Ground-state bootstrap of a double well coupled to three harmonic modes

On the whole of ℝ⁴, with ħ = 1, H = ½(p_x² + p_y² + p_z² + p_w²) + V and
  V = 0.25(x² − 1)² + 2(y − x²)² + 0.5(z − x²)² + 2(w − x)².
Bound the ground energy E₀ on both sides.

Bounds, including derived ones, are rounded outwards (lower ones down, upper ones up). Widths and growth factors come from the printed numbers, and keep two significant digits.

Expanded, V = 2.75x⁴ − 4x²y − x²z + 1.5x² − 4xw + 2y² + 0.5z² + 2w² + 0.25. The ground state is invariant under (x, w) → (−x, −w). The partial derivatives of V are
  V_x = 11x³ − 8xy − 2xz + 3x − 4w
  V_y = −4x² + 4y
  V_z = −x² + z
  V_w = −4x + 4w
Stationarity, ⟨[H, O]⟩ = 0, gives
  O = xp_x: ⟨p_x²⟩ = 11⟨x⁴⟩ − 8⟨x²y⟩ − 2⟨x²z⟩ + 3⟨x²⟩ − 4⟨xw⟩
  O = yp_y: ⟨p_y²⟩ = −4⟨x²y⟩ + 4⟨y²⟩
  O = zp_z: ⟨p_z²⟩ = −⟨x²z⟩ + ⟨z²⟩
  O = wp_w: ⟨p_w²⟩ = −4⟨xw⟩ + 4⟨w²⟩
  O = p_y: −4⟨x²⟩ + 4⟨y⟩ = 0
  O = p_z: −⟨x²⟩ + ⟨z⟩ = 0
So E₀ = ⟨ε⟩, with ε = 8.25x⁴ − 10x²y − 2.5x²z + 3x² − 8xw + 4y² + z² + 4w² + 0.25.

Every state has ⟨O†O⟩ ≥ 0, and the ground state also has ⟨O†[H, O]⟩ ≥ 0, as O cannot lower its energy. For O = ∂_x + W, with a polynomial W, these are ⟨P⟩ ≥ 0 and ⟨N⟩ ≥ 0, where
  P = xV_x + W² − W_x, N = ½V_xx − 2WV_x + 0.5|∇W|², and likewise in the other variables.

From below:
  O = ∂_x + 1.6x − 1.3w: P₁ = 11x⁴ − 8x²y − 2x²z + 5.56x² − 8.16xw + 1.69w² − 1.6
  O = ∂_y + 2y − 2x²: P₂ = 4x⁴ − 12x²y + 8y² − 2
  O = ∂_z + z − x²: P₃ = x⁴ − 3x²z + 2z² − 1
  O = ∂_w − 1.3x + 1.5w: P₄ = 1.69x² − 7.9xw + 6.25w² − 1.5
  ε − 0.5P₁ − 0.5P₂ − 0.5P₃ − 0.5P₄ = 0.25x⁴ − 0.625x² + 0.03xw + 0.03w² + 3.3
This equals 2.87 + Σ vᵀGv, where the positive pivots of G's Gaussian elimination show that it is a sum of squares:
  v = (x², 1), G = [0.25, −0.3175; −0.3175, 0.43], pivots ≈ 0.25, 0.027
  v = (w, x), G = [0.03, 0.015; 0.015, 0.01], pivots ≈ 0.030, 0.0025
Hence E₀ ≥ 2.87.

Give weight 1 to x and weight 2 to y, z, w and each momentum. Both conditions, for all O up to a total weight, and stationarity, for products of two such O, form a semidefinite program in the moments. Its least and greatest ⟨H⟩ bound E₀, and its duals are checked exactly. The width between the bounds is relative to the zero-point energy, E₀ − min V ≈ 3.59.

constraints | free moments | lower | upper | width | seconds
⟨V⟩ with position moments only | 11 | 0 | none | — | 0.01
weight 2, without ⟨O†[H, O]⟩ ≥ 0 | 8 | 2.97 | none | — | 0.02
weight 2 (10 operators) | 8 | 2.97 | 5.07 | 0.58 | 0.04
weight 3 (18 operators) | 24 | 3.583 | 3.71 | 0.035 | 0.07
weight 4 (54 operators) | 66 | 3.59380 | 3.59406 | 7.2×10⁻⁵ | 1
weight 5 (90 operators) | 176 | 3.5939368 | 3.5939413 | 1.3×10⁻⁶ | 9

Trial states give E₀ ≤ 3.89 (Hartree product) and E₀ ≤ 3.5939397 (20 oscillator states a variable). The bootstrap's upper bound passes the first at weight 3.

With constraints left out at weight 4, each bound's distance from the opposite end of the best interval, [3.5939368, 3.5939397], grows by the factor in brackets:

restriction | lower | upper
momenta appear in no product | 3.542 (×370) | 4.53 (×7600)
no product of two momenta | 3.5926 (×9.6) | 3.5963 (×19)
⟨O†O⟩ only to weight 3 | 3.59325 (×4.9) | 3.5954 (×12)
no O of weight 4 acts on y | 3.59306 (×6.3) | 3.5989 (×40)
no O of weight 4 acts on w | 3.59319 (×5.4) | 3.5962 (×18)

The same constraints bound other means. The further columns are uncertified.

mean of | certified at weight 4 | a loose optimum at weight 2, without ⟨O†[H, O]⟩ ≥ 0 | Hartree product state
y | [0.29581, 0.29615] | 1.12 | 0.19
z | [0.29581, 0.29615] | 1.12 | 0.19
x² | [0.29581, 0.29615] | 1.12 | 0.19
y² | [0.37664, 0.37673] | 1.50 | 0.29
z² | [0.61068, 0.61080] | 1.75 | 0.54
w² | [0.39311, 0.39341] | 1.14 | 0.25
x²y² | [0.16391, 0.16419] | not fixed | 0.055
z²w² | [0.26216, 0.26243] | not fixed | 0.13
y²w² | [0.18193, 0.18216] | not fixed | 0.072

The covariance of x² and y² is in [0.05234, 0.05278], so they are correlated. O = 0.72x + w + 0.43xy + 0.22xz − 0.14x³ has zero mean, ⟨O[H, O]⟩ ≤ 0.8868 and ⟨O²⟩ ≥ 0.994, so E₁ − E₀ ≤ 0.893 (diagonalization gives 0.859). The harmonic approximation min V + ½Σω, with min V ≈ 0 and ω ≈ 0.42, 1.23, 2, 5.41, gives 4.53, which is provably too high.